A particle in a wavy disc with the harmonics 1, 3 and 5

A hard wall follows (1.25ρ cos t, ρ sin t), with ρ = 1 + 0.2 cos t − 0.05 cos 3t + 0.05 cos 5t. Bound the lowest eigenvalue λ of the continuum −∇² inside.

Bounds, including those on the sums u and v, are rounded outwards (lower ones down, upper ones up). Percentages come from the printed bounds.

The area is 1.278125π, so Faber–Krahn gives λ ≥ 4.524. In polar coordinates, these two sums solve −∇²ψ = k²ψ exactly, for k = 2.14 and 2.19:

u = J₀(2.14r) + 0.51 J₁(2.14r) cos θ + 0.42 J₂(2.14r) cos 2θ − 0.39 J₃(2.14r) cos 3θ − 0.02 J₄(2.14r) cos 4θ + 4.3 J₅(2.14r) cos 5θ − 11 J₆(2.14r) cos 6θ + 25 J₇(2.14r) cos 7θ
v = J₀(2.19r) + 0.54 J₁(2.19r) cos θ + 0.43 J₂(2.19r) cos 2θ − 0.43 J₃(2.19r) cos 3θ + 0.08 J₄(2.19r) cos 4θ + 3.6 J₅(2.19r) cos 5θ − 9.4 J₆(2.19r) cos 6θ + 20 J₇(2.19r) cos 7θ

Along the part of the wall that symmetry doesn't repeat, with each term rounded to four decimals and left out if that gives zero:

t | r, θ | u on the wall | v on the wall
0° | 1.500, 0.0° | −0.3228 + 0.1312 + 0.2029 − 0.1344 − 0.0032 + 0.2449 − 0.1791 + 0.0980 = 0.0375 | −0.3409 + 0.1225 + 0.2060 − 0.1533 + 0.0138 + 0.2252 − 0.1727 + 0.0907 = −0.0087
15° | 1.446, 12.1° | −0.2902 + 0.1513 + 0.1863 − 0.1023 − 0.0019 + 0.1036 − 0.0442 + 0.0072 = 0.0098 | −0.3111 + 0.1451 + 0.1901 − 0.1170 + 0.0082 + 0.0955 − 0.0426 + 0.0066 = −0.0252
30° | 1.347, 24.8° | −0.2180 + 0.1765 + 0.1314 − 0.0303 + 0.0004 − 0.0873 + 0.0866 − 0.0490 = 0.0103 | −0.2429 + 0.1751 + 0.1352 − 0.0348 − 0.0016 − 0.0807 + 0.0838 − 0.0455 = −0.0114
45° | 1.292, 38.7° | −0.1704 + 0.1677 + 0.0438 + 0.0455 + 0.0019 − 0.1271 + 0.0498 + 0.0004 = 0.0116 | −0.1970 + 0.1686 + 0.0453 + 0.0524 − 0.0080 − 0.1175 + 0.0482 + 0.0004 = −0.0076
60° | 1.255, 54.2° | −0.1360 + 0.1331 − 0.0620 + 0.0935 + 0.0015 + 0.0018 − 0.0565 + 0.0293 = 0.0047 | −0.1634 + 0.1348 − 0.0642 + 0.1079 − 0.0064 + 0.0017 − 0.0548 + 0.0273 = −0.0171
75° | 1.157, 71.5° | −0.0360 + 0.0815 − 0.1484 + 0.0682 − 0.0004 + 0.0801 − 0.0158 − 0.0140 = 0.0152 | −0.0646 + 0.0838 − 0.1547 + 0.0790 + 0.0017 + 0.0743 − 0.0154 − 0.0130 = −0.0089
90° | 1.000, 90.0° | 0.1440 − 0.1608 − 0.0009 + 0.0194 = 0.0017 | 0.1159 − 0.1690 + 0.0038 + 0.0189 = −0.0304
105° | 0.881, 108.5° | 0.2907 − 0.0942 − 0.1094 − 0.0357 − 0.0002 − 0.0229 − 0.0034 + 0.0023 = 0.0272 | 0.2651 − 0.0995 − 0.1155 − 0.0418 + 0.0007 − 0.0214 − 0.0033 + 0.0021 = −0.0136
120° | 0.881, 125.8° | 0.2902 − 0.1735 − 0.0432 − 0.0414 + 0.0004 − 0.0004 − 0.0077 − 0.0028 = 0.0216 | 0.2646 − 0.1834 − 0.0456 − 0.0484 − 0.0019 − 0.0003 − 0.0076 − 0.0026 = −0.0252
135° | 0.972, 141.3° | 0.1781 − 0.2271 + 0.0341 − 0.0242 + 0.0007 + 0.0353 + 0.0102 − 0.0001 = 0.0070 | 0.1505 − 0.2383 + 0.0359 − 0.0283 − 0.0031 + 0.0329 + 0.0099 − 0.0001 = −0.0406
150° | 1.038, 155.2° | 0.0991 − 0.2560 + 0.1087 + 0.0174 + 0.0002 + 0.0274 + 0.0205 + 0.0088 = 0.0261 | 0.0706 − 0.2670 + 0.1140 + 0.0203 − 0.0007 + 0.0255 + 0.0199 + 0.0082 = −0.0092
165° | 1.024, 167.9° | 0.1152 − 0.2779 + 0.1507 + 0.0505 − 0.0006 − 0.0227 − 0.0066 − 0.0007 = 0.0079 | 0.0869 − 0.2902 + 0.1582 + 0.0588 + 0.0027 − 0.0212 − 0.0065 − 0.0007 = −0.0120
180° | 1.000, 180.0° | 0.1440 − 0.2875 + 0.1608 + 0.0593 − 0.0009 − 0.0414 − 0.0194 − 0.0069 = 0.0080 | 0.1159 − 0.3010 + 0.1690 + 0.0691 + 0.0038 − 0.0386 − 0.0189 − 0.0064 = −0.0071

A fine grid with a bound on the second derivative proves u ≥ 0.0015 and v ≤ −0.0043 on the whole wall. As v(0) = 1, a nodal domain of v lies inside, so λ ≤ 2.19² = 4.7961. If u were negative somewhere inside, that nodal domain would have the level 2.14², and so by Faber–Krahn an area of at least 1.262π. For r ≤ 0.15, |Jₘ(x)| ≤ (x/2)ᵐ/m! gives u ≥ J₀(0.321) − 0.088 > 0. The remaining area 1.255625π is too small. So u is positive, and by Barta λ ≥ 2.14² = 4.5796. Linear programs for the coefficients, which must leave a margin for the gaps in the grid, give:

highest order | lower | upper | gap/upper | time
0 | 2.57 | 7.74 | 67% | 0.2 s
1 | 3.50 | 5.79 | 40% | 0.4 s
2 | 4.12 | 5.26 | 22% | 0.4 s
4 | 4.38 | 4.95 | 12% | 0.5 s
7 | 4.60 | 4.75 | 3.2% | 0.8 s
11 | 4.642 | 4.704 | 1.3% | 1.2 s
17 | 4.661 | 4.685 | 0.51% | 1.8 s

The best lower bound, 4.661, beats Faber–Krahn by 3.0%.